Boundary terms in a cluster bound for the depleted Kondo model on the chain at n = 1

Spin-½ electrons move on an infinite one-dimensional lattice with sites A and B in each cell. Each site i of kind A also has a localized spin ½, labelled i′. Each cell's bonds, with the far end's cell offset in brackets, are A–B, B–A(1). Each site has two bonds.

  H = −Σ_bonds t T_ij + Σ_sites J_K S_i·S_i′,

with T_ij = Σ_σ (c†_iσ c_jσ + h.c.) and S_i the spin at i. Here t = 1; J_K = 2 on A; J_K = 0 on B. There is n = 1 electron per site, and e is the ground-state energy per site.

Take the cluster A0 B0 A1 B1, with sites numbered 1 to 4 in that order. Sites are named by position, so B1 is site B of cell 1. Which equalities between the means of equivalent operators raise its lower bound on e most, starting from equal weights?

Bounds are rounded outwards (lower ones down, upper ones up), and a tiny safety margin can shift even round values. Gaps and percentages come from the printed numbers.

Averaging a ground state over the lattice's symmetries keeps its energy and gives equivalent terms equal means. So if a cluster operator h has the same total coefficient, for each type of term, as one cell of H, then 2e = ⟨h⟩, which is at least the lowest level λ of h over all sectors of particle number and Sᶻ. Particle–hole symmetry makes a chemical potential unnecessary. A cluster's means refer to the lowest state of h, or to a mixture if there are several. The cluster has the bonds 12 23 34. Equal weights give
  h = −(2/3)(T_12 + T_23 + T_34) + (S_1·S_1′ + S_3·S_3′),
and e ≥ −1.6046. The largest sector has 104 states. Some of the means that should agree are (uncertified)
  S_1·S_1′ −0.340, S_3·S_3′ −0.185;
  T_12 1.489, T_23 0.968, T_34 1.571.

Upper bounds come from trial states. Uncorrelated sites, filled at random so as to minimize just the on-site terms, have energy −0.75. A Fermi sea among frozen local spins (a net spin of 0.25 per site) gives e ≤ −1.3126. Matrix-product states of bond dimension 16 and 40 give e ≤ −1.4252 and −1.4256, the last with Sᶻ = 1/2 per cell. A gap is the distance from a lower bound to −1.4256, relative to the energy −0.75 + 1.4256 = 0.6756 gained over the uncorrelated sites.

If operators F and G are equivalent in the lattice, a multiple of F − G may be added to h, and the best one forces ⟨F⟩ = ⟨G⟩. We write q_i = n_i − 1 and Y_ij = Σ_σ (c†_iσ c_jσ + h.c.)(n_i,−σ − n_j,−σ)². For the five types of operator whose means disagree most, among simple ones on up to three orbitals, imposing just the most violated relation gives
  Y_34 − Y_23, with mean 0.748: e ≥ −1.5762;
  T_34 − T_23, with mean 0.603: e ≥ −1.5800;
  q_3² T_12 − q_1² T_23, with mean 0.353: e ≥ −1.5731;
  q_2² T_34 − q_4² T_23, with mean 0.325: e ≥ −1.5825;
  q_2 q_3 − q_3 q_4, with mean 0.196: e ≥ −1.5851.
Each step below makes such trials and keeps the best, reoptimizing all coefficients. An arrow is a translation, and ~ another symmetry.
step | F | G | their sites | ⟨F⟩, ⟨G⟩ before | both after | lower bound | its rise as a share of the starting gap
1 | q_3² T_12 | q_1² T_23 | A1 A0 B0 ~ A0 B0 A1 | 0.644, 0.291 | 0.497 | −1.5731 | 18%
2 | Y_12 | Y_23 | A0 B0 ~ B0 A1 | 1.201, 0.764 | 0.961 | −1.5626 | 5.9%
3 | S_3·S_3′ | S_1·S_1′ | A1 → A0 | −0.176, −0.401 | −0.251 | −1.5233 | 22%
4 | T_12 | T_34 | A0 B0 → A1 B1 | 1.330, 1.171 | 1.303 | −1.5173 | 3.4%
5 | T_12 | T_23 | A0 B0 ~ B0 A1 | 1.303, 1.221 | 1.285 | −1.5101 | 4.0%

At step 5 the largest mismatch, 0.103 between S_1′·S_13 and S_3′·S_13 (with S_ij = ½ c†_i σ c_j + h.c. (σ being the Pauli matrices)), would have gained 0.0016, against 0.0072 for the one kept. Steps 1 and 2 bring in operators that h did not contain. Rounded to three decimals, which removes steps 1 and 2, the final certificate adds to h
  (S_3·S_3′ − S_1·S_1′) + 0.333(T_12 − T_34) + 0.333(T_12 − T_23).
With 0, 1, 2, … electrons the lowest levels are about 0.00, −2.35, −3.019, −3.020, −3.020, −3.020, −3.019, −2.35, 0.00. The proved minimum gives e ≥ −3.0203/2 ≥ −1.5102. A separate certificate, not shown, has less rounded coefficients, and its own minimum over all particle numbers gives −1.5101.

Optimizing the weights of H's terms imposes 3 relations and gives −1.5101. Whole families (on any orbitals, primed or not), with P_ij = c†_i↑ c†_i↓ c_j↓ c_j↑ + h.c. and X_ij = Σ_σ (c†_iσ c_jσ + h.c.)(n_i,−σ − ½), add next to nothing to that. The trials were of q_i², q_i q_j, S_i·S_j, P_ij, X_ij, Y_ij, q_i² q_j², S_k·S_ij, q_k² T_ij and q_k² S_i·S_j, alone and in combination.

The gap 0.0845 of the best bound splits among the terms of H by the difference of their uncertified means:
term | coefficient per site | mean in the bound | in the best trial state | part of the gap
S_i·S_i′ on A | 1 | −0.2247 | −0.3140 | −0.089
T_ij | −1 | 1.2853 | 1.1117 | 0.174

Result: −1.5101 ≤ e ≤ −1.4256, a gap of 13%. The lower bound comes from the separate certificate for step 5. The best mean-field energy found, −1.3126, is too high by 0.1130 to 0.1975.